Barta bounds for the 2sσ level of ClH¹⁷⁺ at R = 0.3

An electron in ℝ³ has H = −½Δ − 17/r_A − 1/r_B in atomic units, with A and B fixed 0.3 apart. With ξ = (r_A+r_B)/0.3 and η = (r_B−r_A)/0.3, 2sσ is f(ξ)g(η), where f has one node and g has no node. We enclose its energy E without any integral.

Bounds are rounded outwards (lower ones down, upper ones up). Gaps come from the printed bounds.

For E = −(200/9)p², 2r_Ar_B(H−E) acts on fg as the sum of
X = −(ξ²−1)∂² − 2ξ∂ + p²(ξ²−1) − 5.4ξ and Y = −(1−η²)∂² + 2η∂ + p²(1−η²) − 4.8η.
X's second eigenvalue α and Y's lowest β grow with p and cancel at 2sσ, so α + β ≥ 0 at some p proves E ≥ −(200/9)p². Barta's inequality, applied between the nodes, keeps them within the ranges of Xf/f and Yg/g for trial functions with the right numbers of nodes. These ratios have poles unless Xf and Yg vanish at the nodes.

From below, take p = 1.315, t = (ξ−1)/(ξ+1) in [0,1), and f = (ξ+1)^(1.06) e^(−1.315ξ)h(t). Then Xf/f has the term (2.63×2.06 − 5.4)ξ ≥ 0.0178, and the rest is −3.8478 − 1.1236t − [t(1−t)²h″ + (1 − 5.14t − 1.12t²)h′]/h. Put h = (t−0.187)exp(∫v dt) with v ≈ 0.0014, which makes Xf vanish at 0.187. That makes the rest
1.4984 + 0.0086t − 0.0012t² − (2×10⁻⁶)t³,
which runs from 1.4984 at t = 0 to 1.5058 at 1. Adding the ξ term's 0.0178, α ≥ 1.516.
Put g = exp(∫v dη) with v = 1.87 − 0.29η + 0.08η². Then Yg/g = 1.7292 − 4.8η − 1.7292η² − (1−η²)(3.2069 − 0.9246η + 0.3833η² − 0.0464η³ + 0.0064η⁴) + 2η(1.87 − 0.29η + 0.08η²)
= −1.4777 − 0.1354η + 0.5144η² − 0.7182η³ + 0.3769η⁴ − 0.0464η⁵ + 0.0064η⁶,
whose turning and end values are 0.3200 at η = −1, −1.4894 at 0.21, −1.4832 at 0.65, −1.4837 at 0.82 and −1.4800 at 1. So β ≥ −1.490, α + β ≥ 0.026, and E ≥ −(200/9)(1.315)² ≥ −38.43. Here and below, coefficients are shown rounded, but each step and value uses the exact ones.

From above, take p = 1.304, and f = (ξ+1)^(1.07) e^(−1.304ξ)h(t). Then Xf/f has the term (2.608×2.07 − 5.4)ξ ≤ −0.00144, and the rest is −3.8606 − 1.1449t − [t(1−t)²h″ + (1 − 5.076t − 1.14t²)h′]/h. Put h = (t−0.189)exp(∫v dt) with v ≈ 0.0003, which makes Xf vanish at 0.189. That makes the rest
1.4301 − 0.0019t − 0.0003t² − (1×10⁻⁷)t³,
which runs from 1.4301 at t = 0 to 1.4279 at 1. Adding the ξ term's −0.00144, α ≤ 1.429.
Put g = exp(∫v dη) with v = 2.09 − 0.72η + 0.31η². Then Yg/g = 1.7004 − 4.8η − 1.7004η² − (1−η²)(3.6481 − 2.3896η + 1.8142η² − 0.4464η³ + 0.0961η⁴) + 2η(2.09 − 0.72η + 0.31η²)
= −1.9477 + 1.7696η − 1.3065η² − 1.3232η³ + 1.7181η⁴ − 0.4464η⁵ + 0.0961η⁶,
whose turning and end values are −1.4400 at η = −1, −2.9325 at −0.61, −1.4496 at 0.61, −1.4651 at 0.86 and −1.4400 at 1. So β ≤ −1.440, α + β ≤ −0.011, and E ≤ −(200/9)(1.304)² ≤ −37.78.

At p = 1.315, α's floor 1.516 becomes 0.22 with the node 0.187 at 0.177 and 1.02 with the node 0.187 at 0.197. At p = 1.315, β's floor −1.490 becomes −5.22 without the coefficient 1.87, −2.00 without the coefficient −0.29 and −1.64 without the coefficient 0.08. Without (ξ+1)^(1.06), Xf/f would fall like −2.77ξ and give no bound.

Tuning p, the nodes and the polynomials in the two exponents, of the listed degrees in t and η, gives these bounds on E. It starts from a fit to the finite-difference results below. The slack is how far the floors lie under α and β at the true p.
degrees | lower | upper | gap/(−E) | slack under α, β | time
1, 0 | −62.4 | −13.3 | 129% | 7×10⁻⁵, 3 | 0.2 s
1, 1 | −38.6 | −30.2 | 22% | 7×10⁻⁵, 0.08 | 0.1 s
2, 2 | −38.3 | −36.9 | 3.7% | 3×10⁻⁶, 0.02 | 0.2 s
2, 3 | −38.16 | −37.88 | 0.73% | 3×10⁻⁶, 0.005 | 0.2 s
3, 4 | −38.140 | −38.080 | 0.16% | <10⁻⁶, 0.002 | 0.1 s
4, 6 | −38.1325 | −38.1267 | 0.015% | <10⁻⁶, 0.0003 | 0.3 s
5, 8 | −38.13136 | −38.13045 | 0.0024% | <10⁻⁶, 7×10⁻⁵ | 0.3 s

Finite differences, uncertified, give E ≈ −38.1310 and α = −β ≈ 1.486, with f vanishing at t ≈ 0.188. At degree 3, the best Yg/g touches its floor at 0.22 (weight 0.22) and 0.86 (weight 0.78), the weights being the Lagrange multipliers of the search for the highest floor. As a distribution these have ⟨η⟩ = 0.72 and ⟨η²⟩ = 0.59, against the true 0.72 and 0.59.